A Landau-level droplet of six bosons at L = 34 with Coulomb repulsion: bounds from smaller clusters

Six bosons in the plane are restricted to one Landau level, with orbitals of angular momentum 0, 1, 2, … and total angular momentum L = 34, which leaves 1,945 states. A pair of relative angular momentum m (even) has the energy V_m = (2m − 1)!!/(2m)!!, which is 1/r in the lowest level, scaled. Bound the least interaction energy E.

Bounds are rounded outwards (lower ones down, upper ones up), the certificate's constant down, and the first term of each S(x) up. Gaps come from the printed numbers.

The energy is Σ V_m n_m, where n_m ≥ 0 is the mean number of pairs with that m, so conditions on the n_m bound it from below. The m of the 15 pairs sum to 6/2 times the part of L that isn't in the centre of mass, so Σ m n_m ≤ 6·34/2 = 102, a mean m ≤ 34/5. The optimum, on the convex hull of V_m, is n₆ = 9 and n₈ = 6, with V₆ = 231/1024 and V₈ ≈ 0.1964, so E ≥ 9·(231/1024) + 6·0.1964 → 3.20.

The guiding-centre structure factor at wave number √x is a mean square. Averaged over directions, that says S(x) = 3 exp(x/2) + Σ n_m L_m(x) ≥ 0, with Laguerre's L_m. With the first term rounded up, that optimum has S(0.5) ≈ 3.86 + 9·(−0.504) + 6·(−0.498) ≈ −3.7. Imposing it at 19 points up to x = 5 gives 3.59, at n₂ ≈ 0.827, n₄ ≈ 9.04, n₁₂ ≈ 3.86 and n₁₄ ≈ 1.27 (rounded afterwards). The rounded certificate is V_m ≥ 0.4037 − 0.0186 m + 0.0784 L_m(0.5) + 0.0655 L_m(0.6) for m = 0, 2, …, 34, so E ≥ 15·0.4037 − 0.0186·102 − 0.0784·3.86 − 0.0655·4.05 ≥ 3.59.

Clusters give another bound. Let e_k(M) be the least energy of k particles with angular momentum M. Any k of the six have the same energy per pair as the whole, and a mean internal M ≤ 34(k − 1)/5, so the lower convex hull of e_k over all M ≤ 34 bounds that energy. Only M near the mean are listed, but the hull also takes in the others, bounded by diagonalization or by the hull for k − 1.
k = 3, mean M ≤ 68/5: for M = 9 to 18, e₃ ≥ 0.8102, 0.8102, 0.7854, 0.6984, 0.6984, 0.6811, 0.6234, 0.6234, 0.6119, 0.5682. The hull rests on M = 12 and 15, so E ≥ (15/3)·[(7/15)·0.6984 + (8/15)·0.6234] ≥ 3.29.
k = 4, mean M ≤ 102/5: for M = 16 to 25, e₄ ≥ 1.569, 1.569, 1.5241, 1.4919, 1.3977, 1.3977, 1.3721, 1.348, 1.2702, 1.2702. The hull rests on M = 20 and 24, so E ≥ (15/6)·[(9/10)·1.3977 + (1/10)·1.2702] ≥ 3.46.
k = 5, mean M ≤ 136/5: for M = 23 to 32, e₅ ≥ 2.6842, 2.5985, 2.5203, 2.5203, 2.473, 2.4003, 2.3819, 2.2982, 2.2982, 2.243. The hull rests on M = 25 and 30, so E ≥ (15/10)·[(14/25)·2.5203 + (11/25)·2.2982] ≥ 3.63.

From above, the best single configuration, in the orbitals 0¹ 4³ 11² (exponents are occupations), has n₀, n₂, …, n₁₄ ≈ 1.87, 4.29, 2.19, 1.44, 1.96, 1.06, 0.11, 1.69 and, from all its unrounded n_m, E ≤ 5.30. Diagonalization gives 0.003, 4.07, 2.58, 2.21, 1.93, 1.45, 0.95, 0.71 and E ≤ 3.78.
bound | largest matrix | E ≥ | gap/3.78 | time
pairs | 1 | 3.20 | 15% | –
pairs and S(x) | 1 | 3.59 | 5.0% | 9 ms
k = 3 | 37 | 3.29 | 13% | 20 ms
k = 4 | 321 | 3.46 | 8.5% | 0.1 s
k = 5 | 1014 | 3.63 | 4.0% | 0.9 s

For L = 31 to 36, the best of these methods, rerun at each L, put E in [3.79, 3.97], [3.74, 3.92], [3.68, 3.86], [3.63, 3.78], [3.58, 3.70], [3.52, 3.64].